Casimir bounds for Cr₅Mn₂ as a 7-site fragment of the triangular lattice

Sites 1, 2, 4, 6, 7 are Cr³⁺ (s = 3/2); sites 3, 5 are Mn²⁺ (s = 5/2). H = Σ J Sᵢ·Sⱼ over 10 bonds (model values, cm⁻¹):
J = 16 on 2–4, 4–6, 6–7
J = 10 on 1–2, 1–4
J = 8 on 1–3
J = 4 on 2–5, 3–4, 4–5, 5–6
Bound E₀, the lowest of its 36,864 energies, by splitting H into solvable pieces.

Bounds, including those in the coupled state's steps, are rounded outwards (lower ones down, upper ones up). Gaps, the slack and its shares come from the printed numbers.

If H is a sum of pieces, E₀ is at least the sum of their lowest eigenvalues. S(A) sums the spins on the sites A, so S(A)² = Σ s(s+1) + 2Σ Sᵢ·Sⱼ. Two such spins of sizes a and b, coupled to c (written a ⊗ b → c), have S(A)·S(B) = [c(c+1) − a(a+1) − b(b+1)]/2.

Minimizing each bond, E₀ ≥ −2×10×(3/2)×(3/2 + 1) − 8×(3/2)×(5/2 + 1) − 3×16×(3/2)×(3/2 + 1) − 4×4×(3/2)×(5/2 + 1) = −381. That would need S₄·S(1,2,3,5,6) = −3×3.75 − 2×5.25 = −21.75, below its minimum −15.75.

A star is a site with some of its neighbours. A linear program shares the couplings among stars:
  4 S₄·S(1,2,3,5,6) ≥ −4×(3/2)×(19/2 + 1) = −63
  2 S₁·S(2,3) ≥ −2×(3/2)×(4 + 1) = −15
  6 S₁·S(3,4) ≥ −6×(3/2)×(4 + 1) = −45
  8 S₂·S(1,4) ≥ −8×(3/2)×(3 + 1) = −48
  4 S₂·S(4,5) ≥ −4×(3/2)×(4 + 1) = −30
  12 S₆·S(4,7) ≥ −12×(3/2)×(3 + 1) = −72
  4 S₆·S(5,7) ≥ −4×(3/2)×(4 + 1) = −30
Pairs in several pieces get their full J: 8 + 2 = 10 on 1–2; 6 + 2 = 8 on 1–3; 6 + 4 = 10 on 1–4; 8 + 2×4 = 16 on 2–4; 12 + 4 = 16 on 4–6, 6–7. So E₀ ≥ −63 − 15 − 45 − 48 − 30 − 72 − 30 = −303. No weights do better: ⟨Sᵢ·Sⱼ⟩ = −2.25 on 1–2, 1–4, 4–6; −5.25 on 1–3; −3.75 on 2–4, 2–5, 3–4, 4–5, 5–6, 6–7 obeys all such inequalities at this energy. But it makes S(1,3,4)² = 16.25 + 2×(−5.25 − 2.25 − 3.75) = −6.25, below its minimum 0.75.

Adding triangles:
  4 S₆·S(4,5,7) ≥ −4×(3/2)×(11/2 + 1) = −39
  4 S₁·S(2,3) ≥ −4×(3/2)×(4 + 1) = −30
  3 S(1,2,4)² ≥ 3×(1/2)×(3/2) = 2.25
  2 S(1,3,4)² ≥ 2×(1/2)×(3/2) = 1.5
  2 S(2,4,5)² ≥ 2×(1/2)×(3/2) = 1.5
  12 S₆·S(4,7) ≥ −12×(3/2)×(3 + 1) = −72
  6 S₂·S₄ ≥ −6×(3/2)×(3/2 + 1) = −22.5
Pairs in several pieces get their full J: 6 + 4 = 10 on 1–2, 1–4; 2×4 = 8 on 1–3; 2×6 + 4 = 16 on 2–4; 12 + 4 = 16 on 4–6, 6–7. Subtract the squares' s(s+1) terms, 17×3.75 + 4×8.75 = 98.75. So E₀ ≥ −39 − 30 + 2.25 + 1.5 + 1.5 − 72 − 22.5 − 98.75 = −257. Bicliques such as S(1,4)·S(2,3) gain nothing.

S(A)², S(B)² and S(A)·S(B) commute, so mixed pieces are solvable too, bonded or not:
  7 S₁·S(2,3,4) + 1.5 S(2,3,4)² is least at 3/2 ⊗ 7/2 → 2: 7×(−6.75) + 1.5×15.75 = −23.625
  S(1,4)·S(2,3) + 0.5 S(1,4)² − 1.5 S(2,3)² is least at 3 ⊗ 4 → 1: (−15) + 0.5×12 − 1.5×20 = −39
  2 S(1,5)·S(2,4) + 5 S(2,4)² is least at 4 ⊗ 1 → 3: 2×(−5) + 5×2 = 0
  4 S₆·S(4,5,7) + 0.55 S(4,5,7)² is least at 3/2 ⊗ 9/2 → 3: 4×(−8.25) + 0.55×24.75 = −19.3875
  2 S₂·S(4,5) + 0.45 S(4,5)² is least at 3/2 ⊗ 3 → 3/2: 2×(−6) + 0.45×12 = −6.6
  12 S₆·S(4,7) − 0.55 S(4,7)² is least at 3/2 ⊗ 3 → 3/2: 12×(−6) − 0.55×12 = −78.6
  −1.1 S₅·S₇ ≥ −1.1×(5/2)×(3/2) = −4.125
Pairs in several pieces get their full J: 7 + 2 + 1 = 10 on 1–2, 1–4; 7 + 1 = 8 on 1–3; 3 − 3 = 0 on 2–3; 10 + 3 + 2 + 1 = 16 on 2–4; 2×2 = 4 on 2–5; 3 + 1 = 4 on 3–4; 2 + 1.1 + 0.9 = 4 on 4–5; 12 + 4 = 16 on 4–6, 6–7; 1.1 − 1.1 = 0 on 4–7, 5–7. Subtract the squares' s(s+1) terms, 12.95×3.75 + 1×8.75 = 57.3125. So E₀ ≥ −23.625 − 39 − 19.3875 − 6.6 − 78.6 − 4.125 − 57.3125 = −228.65.

Any state's mean energy bounds E₀ from above. A collinear state with 2, 3, 6 down frustrates 1–4, 4–5 and gives −3×36 − 30 − 22.5 − 3×15 + 15 + 22.5 = −168. In a coupled state Sᵢ acts as gᵢS(A) (projection theorem), with g = 1 at first. Joining A to B adds the energy K times the product S(A)·S(B), where K = Σ J gᵢgⱼ over the bonds between them:
  Align S(2,3) to 4: g = 3/8 for s = 3/2 and 5/8 for s = 5/2.
  Align S(4,7) to 3: g = 1/2.
  S₁ with S(2,3), 3/2 ⊗ 4 → 5/2: product (8.75 − 3.75 − 20)/2 = −7.5, K = 10×(3/8) + 8×(5/8) = 8.75, energy −65.625; g scales by (3.75 − 7.5)/8.75 = −3/7 and 10/7.
  S(1,2,3) with S₆, 5/2 ⊗ 3/2 → 4: product (20 − 8.75 − 3.75)/2 = 3.75, K = 0, energy 0; g scales by (8.75 + 3.75)/20 = 5/8 and 3/8.
  S(1,2,3,6) with S(4,7), 4 ⊗ 3 → 1: product (2 − 20 − 12)/2 = −15, K = 10×(−15/56)×(1/2) + 16×(75/224)×(1/2) + 4×(1/2)×(125/224) + 2×16×(3/8)×(1/2) = 947/112, energy < −126.83; g scales by (20 − 15)/2 = 5/2 and −3/2.
  S(1,2,3,4,6,7) with S₅, 1 ⊗ 5/2 → 3/2: product (3.75 − 2 − 8.75)/2 = −3.5, K = 4×(375/448) + 4×(−3/4) + 4×(15/16) = 459/112, energy −459/32.
So E₀ ≤ −65.625 − 126.83 − 459/32 < −206.79, with S = 3/2.

method | certified E₀ | relative gap to −213.72
10 bonds | ≥ −381.00 | 78%
+ 43 stars | ≥ −303.00 | 42%
+ 4 triangles | ≥ −257.00 | 20%
+ 3 bicliques | ≥ −257.00 | 20%
7 pieces as above | ≥ −228.65 | 7.0%
best mixed pieces found (<0.1 s) | ≥ −228.01 | 6.7%
SDP, ⟨O†O⟩ ≥ 0 for O linear in the spins (21 moments, <0.1 s) | ≥ −271.67 | 27%
SDP, O quadratic (252 moments, <0.1 s) | ≥ −214.57 | 0.40%
collinear | ≤ −168.00 | 21%
coupled | ≤ −206.79 | 3.2%
diagonalization (blocks ≤ 690, 0.5 s) | −213.73 to −213.72 | 0

Uncertified ⟨Sᵢ·Sⱼ⟩ in the ground state (coupled state in brackets): −2.24 (−2.81) on 1–2, −5.03 (−4.69) on 1–3, 1.74 (2.01) on 1–4, −2.95 (−2.51) on 2–4, −3.75 (−2.93) on 2–5, −3.35 (−4.19) on 3–4, 3.11 (2.63) on 4–5, −2.73 (−2.81) on 4–6, −3.28 (−3.28) on 5–6, −3.04 (−2.81) on 6–7. The last split's slack, −213.72 + 228.65 = 14.93, divides among its pieces by how far their means in that state (from unrounded correlations) exceed their minima:
piece | mean | minimum | share
2 S(1,5)·S(2,4) + 5 S(2,4)² | 5.75 | 0 | 39%
12 S₆·S(4,7) − 0.55 S(4,7)² | −75.65 | −78.6 | 20%
S(1,4)·S(2,3) + 0.5 S(1,4)² − 1.5 S(2,3)² | −37.16 | −39 | 12%
2 S₂·S(4,5) + 0.45 S(4,5)² | −4.97 | −6.6 | 11%
4 S₆·S(4,5,7) + 0.55 S(4,5,7)² | −17.8 | −19.3875 | 11%
7 S₁·S(2,3,4) + 1.5 S(2,3,4)² | −22.86 | −23.625 | 5%
−1.1 S₅·S₇ | −3.71 | −4.125 | 3%
Rounding makes the shares total 101%.

Diagonalization finds S = 3/2 for the ground state. It puts other total spins, led by 5/2, above −210.31, so at least 3.41 cm⁻¹ higher.